Weighted Anderson clusters for a spin-½ Heisenberg strip with four sites, two triangles and two squares per cell

Each cell n ∈ ℤ has spins aₙ, bₙ, cₙ and dₙ of length ½ (ħ = 1), and

H = Σₙ [aₙ·bₙ + aₙ·cₙ + aₙ·dₙ + bₙ·dₙ + bₙ·aₙ₊₁ + cₙ·aₙ₊₁ + cₙ·bₙ₊₁ + dₙ·cₙ₊₁].

Bound the ground-state energy per cell, e, by sharing each coupling among its copies in a finite cluster, equally and then optimally.

Gaps come from the printed, rounded bounds.

If the translates of K add up to H, then e is at least K's lowest level. All bounds are verified and rounded outwards. On the consecutive sites d₁, a₂, b₂, c₂, d₂, a₃, b₃ (written d₁…b₃), equal shares give

K = (1/2) (a₂·b₂ + a₃·b₃) + a₂·c₂ + a₂·d₂ + b₂·d₂ + b₂·a₃ + c₂·a₃ + c₂·b₃ + d₁·c₂.

The sectors of K begin at −2.6914 for total spin ½ (14 multiplets), −2.259 for 3/2 (14), −0.632 for 5/2 (6) and 2 for 7/2 (1). So e ≥ −2.692.

On c₁…b₃, equal shares give

K = (1/2) (a₂·b₂ + a₃·b₃ + c₁·a₂ + c₂·a₃ + c₁·b₂ + c₂·b₃) + a₂·c₂ + a₂·d₂ + b₂·d₂ + b₂·a₃ + d₁·c₂.

The sectors of K begin at −2.8481 for total spin 0 (14 multiplets), −2.610 for 1 (28), −2.000 for 2 (20), −0.244 for 3 (7) and 2 for 4 (1). So e ≥ −2.849.

The lowest multiplet has ⟨a₂·b₂⟩ = 0.17 and ⟨a₃·b₃⟩ = −0.54; ⟨c₁·a₂⟩ = −0.41 and ⟨c₂·a₃⟩ = 0.05; ⟨c₁·b₂⟩ = −0.36 and ⟨c₂·b₃⟩ = −0.13. To first order, moving part of a positive coupling to a copy with a higher mean raises the level. Optimizing and rounding gives

K = 0.9 a₂·b₂ + 0.1 a₃·b₃ + a₂·c₂ + a₂·d₂ + b₂·d₂ + b₂·a₃ + 0.2 c₁·a₂ + 0.8 c₂·a₃ + 0.5 c₁·b₂ + 0.5 c₂·b₃ + d₁·c₂.

The sectors of K begin at −2.562 for total spin 0, −2.5731 for 1, −2.260 for 2, −0.496 for 3 and 2 for 4. So e ≥ −2.574. This cluster's −2.568 in the table below uses the shares before rounding.

Matrix-product states of bond dimension χ give e ≤ −1.595 (χ = 2), −2.127 (χ = 4), −2.173 (χ = 8), −2.229 (χ = 16) and −2.234 (χ = 32 to 48). For 11 of the 28 clusters tried, picked by their results, the table has the lower bound with equal shares, that level's total spin, and the bound with optimized shares. A gap is the distance to −2.234 as a fraction of |e| ≈ 2.234.

cluster | spins | states | equal shares | total spin | gap | optimized | gap | time
d₁…b₃ | 7 | 128 | −2.692 | ½ | 21% | −2.678 | 20% | 0.03 s
c₁…b₃ | 8 | 256 | −2.849 | 0 | 28% | −2.568 | 15% | 0.07 s
a₁…a₃ | 9 | 512 | −2.649 | ½ | 19% | −2.471 | 11% | 0.1 s
b₁…b₃ | 9 | 512 | −2.699 | ½ | 21% | −2.433 | 8.9% | 0.1 s
c₁…c₃ | 9 | 512 | −2.676 | ½ | 20% | −2.428 | 8.7% | 0.1 s
d₁…d₃ | 9 | 512 | −2.619 | ½ | 17% | −2.434 | 9.0% | 0.1 s
a₁…b₃ | 10 | 1024 | −2.590 | 0 | 16% | −2.367 | 6.0% | 0.2 s
d₁…b₄ | 11 | 2048 | −2.415 | ½ | 8.1% | −2.341 | 4.8% | 0.3 s
c₁…b₄ | 12 | 4096 | −2.555 | 0 | 14% | −2.315 | 3.6% | 0.6 s
b₁…b₄ | 13 | 8192 | −2.458 | ½ | 10% | −2.289 | 2.5% | 1 s
c₁…d₄ | 14 | 16384 | −2.482 | 0 | 11% | −2.281 | 2.1% | 3 s

So −2.281 ≤ e ≤ −2.234. The lower bound comes from the row c₁…d₄, by a separate certificate that is not printed.

On c₁…d₄, the rounded shares below, listed from left to right, prove e ≥ −2.284. This cluster's −2.281 in the table above uses the shares before rounding. At the optimum, some state of the lowest level gives all copies of a term one mean. The means are uncertified.

term | copies' means at equal shares | new shares | common mean at the optimum | trial state
aₙ·bₙ | 0.10, −0.14, 0.08 | 0.26, 0.48, 0.26 | −0.038 | −0.075
aₙ·cₙ | −0.23, −0.36, −0.34 | 0.25, 0.59, 0.16 | −0.352 | −0.374
aₙ·dₙ | −0.30, −0.03, −0.12 | 0.34, 0.5, 0.16 | −0.167 | −0.086
bₙ·dₙ | −0.35, −0.33, −0.68 | 0.48, 0.45, 0.07 | −0.370 | −0.405
bₙ·aₙ₊₁ | −0.53, −0.54 | 0.57, 0.43 | −0.465 | −0.471
cₙ·aₙ₊₁ | −0.58, −0.08, −0.20 | 0.05, 0.48, 0.47 | −0.173 | −0.166
cₙ·bₙ₊₁ | −0.20, −0.15, −0.25 | 0.23, 0.43, 0.34 | −0.246 | −0.172
dₙ·cₙ₊₁ | −0.65, −0.43, −0.61 | 0.26, 0.58, 0.16 | −0.469 | −0.486

Periodic rings have the uncertified energies per cell −1.9501 for 2 cells (above [−2.281, −2.234]), −2.2680 for 3 (inside) and −2.2671 for 4 (inside).

With coupling J on dₙ·cₙ₊₁, the cluster c₁…b₃ has these rounded best shares. The upper bounds use χ ≤ 16.

J | equal-share bound | shares of aₙ·bₙ | cₙ·aₙ₊₁ | cₙ·bₙ₊₁ | e ≥ | e ≤
0.25 | −2.429 | 1, 0 | 0.5, 0.5 | 0.75, 0.25 | −2.214 | −1.923
0.5 | −2.549 | 0.9, 0.1 | 0.3, 0.7 | 0.6, 0.4 | −2.309 | −2.010
1.5 | −3.185 | 1, 0 | 0.25, 0.75 | 0.5, 0.5 | −2.892 | −2.492
2 | −3.536 | 1, 0 | 0.25, 0.75 | 0.25, 0.75 | −3.221 | −2.784